A Delsarte–Yudin test of a cyclic code of length 60 and dimension 8 over GF(2) as a ground state of 1/(r² + 1)² on S⁵⁹

N = 256 classical particles lie on the unit sphere in ℝ⁶⁰, and r is the chord between two. The energy E sums 1/(r² + 1)² over all 32640 pairs, and E₀ is its minimum. The candidate is the sequences of length 60 over GF(2) that obey the linear recurrence with characteristic polynomial z⁸ + z⁷ + z³ + 1, with each symbol replaced by ±1 and the whole vector normalized.

Bounds are rounded outwards (lower ones down, upper ones up). Unlike other decimals, differences from a bound (also as percentages) use its printed value.

Words that differ in w places have the inner product 1 − (1/30)w. The code is linear, and listing it gives each word's partners as 4 at w = 15, 15 at w = 28, 60 at w = 29, 96 at w = 30, 60 at w = 31, 15 at w = 32, 4 at w = 45, 1 at w = 60.

With t = x·y = 1 − r²/2, a pair has f(t) = 1/(3 − 2t)². The zonal polynomials of S⁵⁹ are P₁ = t, P₂ = (60t² − 1)/59, P₃ = (62t³ − 3t)/59, P₄ = (3968t⁴ − 372t² + 3)/3599, … Decimals are calculated from unrounded values, and then rounded.
t | partners n | f | P₂ | P₃ | P₄
−1 | 1 | 1/25 | 1 | −1 | 1
−1/2 | 4 | 1/16 | 14/59 | −25/236 | 158/3599
−1/15 | 15 | 225/2209 | −11/885 | 613/199125 | 0.00039596
−1/30 | 60 | 225/2116 | −14/885 | 1319/796500 | 0.00072008
0 | 96 | 1/9 | −1/59 | 0 | 3/3599
1/30 | 60 | 225/1936 | −14/885 | −1319/796500 | 0.00072008
1/15 | 15 | 225/1849 | −11/885 | −613/199125 | 0.00039596
1/2 | 4 | 1/4 | 14/59 | 25/236 | 158/3599
So E/N = ½ Σ n f = 14.33146. The candidate's structure factors S_k = 1 + Σ n P_k are S₁ = 0, S₂ = 0, S₃ = 0, S₄ = 2.5295, so it's a 3-design. Any configuration's S_k are sums of squares, and for h = Σ c_k P_k,
2E/N = 256c₀ − h(1) + Σ n (f − h) + Σ_(k≥1) c_k S_k.
A bound needs h ≤ f and c₁, c₂, … ≥ 0.

In an ideal 3-design, the 255 partners would have Σt = −1, Σt² = 49/15, Σt³ = −1. Gauss quadrature puts them at the roots of 2925t² + 885t − 34, that is at −0.3371, 0.0345, with weights 26.36, 228.64. Let h touch f nearby. The divided differences of f at −1/3, −1/3, 0, 0 are
order 0: 9/121, 9/121, 1/9, 1/9
order 1: 108/1331, 40/363, 4/27
order 2: 116/1331, 124/1089
order 3: 320/3993
Newton's products expand as
t + 1/3 = 1/3 + P₁
(t + 1/3)² = 23/180 + (2/3) P₁ + (59/60) P₂
(t + 1/3)²t = 1/90 + (89/558) P₁ + (59/90) P₂ + (59/62) P₃
So h = 20386/179685 + 0.1520259 P₁ + (24839/179685) P₂ + (9440/123783) P₃. The slack f − h = (4/3993)(t + 1/3)²t²(153 − 80t)/(3/2 − t)² is nonnegative on [−1, 1). Hence E₀/N ≥ (256c₀ − h(1))/2 = (256 × 20386/179685 − 17249/35937)/2, and
14.2821 ≤ E₀/N ≤ 14.3315.

These bounds differ by 0.0494, which is 30% of the 0.162 saved over random positions. Of the slack, 16.8% comes from t = −1, 1.4% from t = −1/2, 0.3% from t = −1/15, 0.4% from t = −1/30, 0.6% from t = 1/30, 0.8% from t = 1/15 and 79.7% from t = 1/2.

Lower degrees give 14.09 (degree 1, contacts at −0.004) and 14.21 (degree 2, contacts at −1, 0.009).